Weighted clusters for the mixed-spin (1/2, 1) Heisenberg model on a modulated body-centred cubic lattice, J = (0.5, 1, −0.6)

Spins 1/2 (A sites) and 1 (B sites) sit on an infinite body-centred cubic lattice with a periodic pattern of couplings. Its 3D cell has four sites (A1, A2, B1, B2), and A2(1,0,0) is A2 shifted by (1,0,0) cells. Each cell's 16 bonds form three symmetry classes:
class 1, J₁ = 0.5: A1–A2, A1–A2(1,0,0), A1–A2(0,1,0), A1–A2(1,1,0) (making sheets)
class 2, J₂ = 1: A1–B1, A1–B1(1,0,0), A1–B1(0,−1,0), A1–B1(1,−1,0), A2–B2(0,0,−1), A2–B2(−1,0,−1), A2–B2(0,−1,−1), A2–B2(−1,−1,−1) (making sheets)
class 3, J₃ = −0.6: B1–B2, B1–B2(−1,0,0), B1–B2(0,1,0), B1–B2(−1,1,0) (making sheets)
H = Σ J Sᵢ·Sⱼ counts each bond once, with ħ = 1. Bound the ground-state energy per site, e.

Bounds are rounded outwards (lower ones down, upper ones up). Gaps and percentages come from the printed numbers.

Let c₁, c₂, c₃ be the means of ⟨S·S⟩ over each class. Then e = 0.5 c₁ + 2c₂ − 0.6 c₃. Adding angular momenta shows −c₃ ≥ −1 on a bond, 4c₂ ≥ −5/2 on a four-arm star (A1, B1, B1(1,0,0), B1(0,−1,0), B1(1,−1,0)) and 4c₁ + 4c₂ ≥ −7/2 on an eight-arm star. Multiplying by 0.6, 0.375 and 0.125 and summing gives e ≥ −1.9750.

Any state bounds e from above. These repeat a unit along the given cell vectors, perhaps with commuting or disjoint gates on top, so that interval arithmetic can evaluate them on the infinite lattice.
optimized unit | repeated by | e ≤
eight unentangled spins | (1,0,0) (0,1,0) (0,0,2) | −1.725 + 10⁻⁶
eight spins with 32 commuting gates exp(−iθSᶻSᶻ), one a bond, in local axes | (1,0,0) (0,1,0) (0,0,2) | −1.8451
one 8-site cluster | (1,0,0) (0,1,0) (0,0,2) | −1.7556
one 8-site cluster joined by four 2-site gates | (1,0,0) (0,1,0) (0,0,2) | −1.7852

For Anderson's cluster bound, spread one cell's total couplings, 2 for c₁, 8 for c₂ and −2.4 for c₃, over the matching terms in a cluster, to make an operator W. Averaged over its symmetry copies, ⟨W⟩ = 4e in the ground state, so e ≥ λ/4 for its lowest eigenvalue λ. The weights can be tuned, and other terms added with weights that cancel over equivalent places, since neither changes that average. These are six of 48 clusters tried with tuned weights, each the best trade-off of bound and simplicity in its size range, except VI, picked as a weaker contrast:
I, a class-2 bond with three of its 14 neighbours: A1, B1, B2, B1(1,−1,0), A2(0,1,0)
II, a class-2 bond with four of its 14 neighbours: A1, B1, B2, A2(1,0,0), B1(1,0,0), B1(0,−1,0)
III, a class-2 bond with six of its 14 neighbours: A1, B1, B2, A2(1,0,0), B1(1,0,0), B1(0,−1,0), A1(−1,0,0), A1(0,1,0)
IV, A1 with its eight neighbours and one further site: A1, B1, B1(1,0,0), B1(0,−1,0), B1(1,−1,0), B2, A2, A2(1,0,0), A2(0,1,0), A2(1,1,0)
V, a square with eight of its 22 neighbours: A1, B1, B2, B1(1,−1,0), B1(1,0,0), B1(0,−1,0), A2(1,0,0), A2(0,1,0), A1(1,−1,0), A1(−1,1,0), A2, A2(1,1,0)
VI, a class-3 bond with eight of its 14 neighbours and two further sites: B1, B2, A1, A2(0,1,1), A1(−1,1,0), A2(1,0,1), A1(0,0,1), A2(0,1,0), A1(−1,0,0), A1(0,1,0), A2(0,0,1), A2(1,1,1)

The table has certified lower bounds on e, with the number of free weights in brackets. The gap is from a row's best bound to the best trial state's energy, relative to that energy's magnitude, 1.8451.
cluster | sites | bonds by class | equal weights | tuned weights | added pair terms | added four-site terms | gap | seconds
I | 5 | 1+2+2 | −2.1619 | −2.1619 (2) | −2.1619 (3) | −2.1619 (4) | 17% | <0.1
II | 6 | 1+3+3 | −2.0316 | −2.0316 (2) | −2.0316 (3) | −2.0316 (4) | 10% | 0.2
III | 8 | 1+7+3 | −2.0974 | −2.0272 (4) | −2.0272 (5) | −2.0271 (11) | 9.9% | 0.2
IV | 10 | 4+4+4 | −1.9451 | none free | none free | none free | 5.4% | 0.2
V | 12 | 6+6+4 | −2.0750 | −1.9437 (5) | −1.9422 (14) | not run | 5.3% | 7
VI | 12 | 8+8+1 | −2.1065 | −2.1065 (4) | −2.1065 (10) | −2.1065 (100) | 14% | 1
On V, tuned weights close 57% of the gap from −2.0750 and added pair terms 0.65%. The 10 sites of IV beat the 12 of VI by 0.1614.

Number the sites of IV from 1 to 10. Equal weights put 0.5 for c₁ on 1–7, 1–8, 1–9, 1–10; 2 for c₂ on 1–2, 1–3, 1–4, 1–5; −0.6 for c₃ on 2–6, 3–6, 4–6, 5–6. For total Sᶻ = 9/2, 11/2, 13/2, 15/2, W's lowest levels are −7.7804, −7.7804, −7.7804, 2.1000, and no other sector goes below the least of them. Interval Cholesky factorization proves W ≥ −7.7804, so e ≥ −1.9451.

The best lower bound is the table's entry for V with added pair terms, whose certificate isn't printed. So −1.9422 ≤ e ≤ −1.8451, which is 0.1201 to 0.2172 below the unentangled state's −1.725. Quantum Monte Carlo on 1024 sites at temperature 1/20 gives an uncertified −1.8595 ± 0.0003, 85% of the way from the lower bound to the upper.
uncertified mean | optimum of cluster V | best trial state | difference × coefficient in e
c₁ | −0.2303 | −0.2469 | −0.0083
c₂ | −0.6175 | −0.5759 | 0.0832
c₃ | 0.9865 | 0.9498 | 0.0220
The last column adds up to 0.0969, which differs from cluster V's gap of 0.0971 owing to rounding.

Reusing cluster IV, without added terms, at other values of J₃ gives these bounds, beside its uncertified means:
J₃ | e ≥ | c₁ | c₂ | c₃
−1.2 | −2.5386 | −0.23 | −0.62 | 0.99
−1 | −2.3405 | −0.23 | −0.62 | 0.99
−0.8 | −2.1426 | −0.23 | −0.62 | 0.99
−0.4 | −1.7481 | −0.23 | −0.62 | 0.98
−0.2 | −1.5515 | −0.23 | −0.62 | 0.98
0.2 | −1.6004 | −0.22 | −0.62 | −1.24
Used as a trial state at another J₃, the original ground state has energy e + (c₃)(J₃ + 0.6), which can't be below that row's bound. Since e ≤ −1.8451, J₃ = −0.2 gives c₃ ≥ (−1.5515 + 1.8451)/0.4 ≥ 0.734.